A massless particle in a potential that changes its power in one dimension: local-energy bounds for a nonlocal operator

In the continuum in one dimension (ħ = c = 1), H = |p| + V(r), where |p| = √(−∇²), r = |x| and V = 4r√(1 + r). Bound the lowest level E for even parity and odd parity. Gaps are relative to the kinetic energy.

Bounds are rounded outwards (lower ones down, upper ones up). Gaps come from the printed numbers.

Dividing out x turns the odd sector into the radial problem in D = 3 dimensions, and the even one has D = 1. The kernel of |p| is negative off the diagonal, so Barta's inequality survives: E ≥ inf L, with L = V + (|p|ψ)/ψ, for any positive ψ. Take ψ = z^h Q(z), with z = a²/(a² + r²), h = (D + 1)/2 and a polynomial Q. Since z^h is the Poisson kernel, |p| acts on it by a derivative in a, and further derivatives give |p|z^(h+j) = z^h Tⱼ(z)/a, with T₀ = 2hz − 1 and Tⱼ₊₁ = Tⱼ + [Tⱼ/2 − (1 − z)(hTⱼ + zTⱼ′)]/(h + j). For each number of terms, a is chosen anew and linear programs choose Q, which is rounded to integers, and interval arithmetic proves each infimum. The tables show L at a few radii, the Ritz upper bound from the same functions, and the gap between the two bounds.

For even parity, D = 1, and the recursion starts with T₀ = −1 + 2z, T₁ = −1/2 − 2z + 4z², T₂ = −3/8 − 3z/4 − 3z² + 6z³ and T₃ = −5/16 − z/2 − z² − 4z³ + 8z⁴.
- a = 0.5 and Q = 1 give L = V + (−2 + 4z) ≥ 2, tightest at r = 0. This ψ has ⟨|p|⟩ = 1 and ⟨V⟩ ≈ 1.6565.
- a = 0.6 and Q = 3 + 5z give L = V + (−55 − 40z + 200z²)/(6Q) ≥ 2.18, tightest at r ≈ 0 and 0.48.
- a = 0.3 and Q = 31 − 28z + 11z² give L = V + (−845 + 4390z − 5800z² + 2640z³)/(12Q) ≥ 2.27, tightest at r ≈ 0.14 and 0.43.
- a = 0.5 and Q = 1 + 44z − 55z² + 24z³ give L = V + (−79 − 454z + 2536z² − 3408z³ + 1536z⁴)/(4Q) ≥ 2.339, tightest at r ≈ 0 and 0.24.
- a = 0.4 and Q = 3 + 604z − 1724z² + 2406z³ − 1699z⁴ + 485z⁵ give L ≥ 2.379, tightest at r ≈ 0, 0.14, 0.33 and 0.73.
terms | L(0.04) | L(0.12) | L(0.2) | L(0.5) | L(1.2) | lower | upper | gap | lower bound's time
1 | 2.14 | 2.29 | 2.32 | 2.45 | 5.71 | 2 | 2.657 | 51% | 6 ms
2 | 2.32 | 2.46 | 2.45 | 2.20 | 4.83 | 2.18 | 2.430 | 20% | 0.3 s
3 | 2.37 | 2.28 | 2.31 | 2.31 | 5.40 | 2.27 | 2.488 | 17% | 0.3 s
4 | 2.449 | 2.436 | 2.351 | 2.409 | 3.165 | 2.339 | 2.4094 | 5.5% | 0.3 s
6 | 2.456 | 2.385 | 2.399 | 2.418 | 2.913 | 2.379 | 2.4093 | 2.4% | 0.3 s
With up to eight terms Ritz reaches 2.4092, which leaves a gap of 2.4% of the kinetic energy, itself about 1.28.

For odd parity, D = 3, and the recursion starts with T₀ = −1 + 4z, T₁ = −1/4 − 2z + 6z², T₂ = −1/8 − z/2 − 3z² + 8z³ and T₃ = −5/64 − z/4 − 3z²/4 − 4z³ + 10z⁴.
- a = 0.6 and Q = 1 give L = V + (−5 + 20z)/3 ≥ 4.69, tightest at r ≈ 0.56. This ψ has ⟨|p|⟩ = 5/2 and ⟨V⟩ ≈ 2.6418.
- a = 0.6 and Q = 6 − z give L = V + (−115 + 520z − 120z²)/(12Q) ≥ 4.75, tightest at r ≈ 0 and 0.53.
- a = 0.5 and Q = 13 − 13z + 5z² give L = V + (−83 + 604z − 744z² + 320z³)/(4Q) ≥ 4.8, tightest at r ≈ 0.49.
- a = 0.6 and Q = 1 + 39z − 55z² + 24z³ give L = V + (−115 − 1050z + 7620z² − 10720z³ + 4800z⁴)/(12Q) ≥ 4.944, tightest at r ≈ 0.28 and 0.68.
- a = 0.5 and Q = 1 + 24328z − 73699z² + 100440z³ − 67711z⁴ + 18369z⁵ give L ≥ 4.976, tightest at r ≈ 0, 0.19, 0.38 and 0.69.
terms | L(0.08) | L(0.25) | L(0.5) | L(1) | L(2.5) | lower | upper | gap | lower bound's time
1 | 5.22 | 5.13 | 4.72 | 5.75 | 17.40 | 4.69 | 5.142 | 17% | 8 ms
2 | 4.98 | 5.02 | 4.76 | 5.86 | 17.49 | 4.75 | 5.096 | 13% | 0.2 s
3 | 5.02 | 4.91 | 4.80 | 5.91 | 17.49 | 4.8 | 5.056 | 9.4% | 0.3 s
4 | 5.106 | 4.955 | 4.986 | 5.296 | 14.456 | 4.944 | 5.0080 | 2.4% | 0.3 s
6 | 5.059 | 4.983 | 4.986 | 5.235 | 12.838 | 4.976 | 5.0077 | 1.2% | 0.5 s
With up to eight terms Ritz reaches 5.0071, which leaves a gap of 1.1% of the kinetic energy, itself about 2.71.

The step from even parity to odd parity is between 2.566 and 2.629.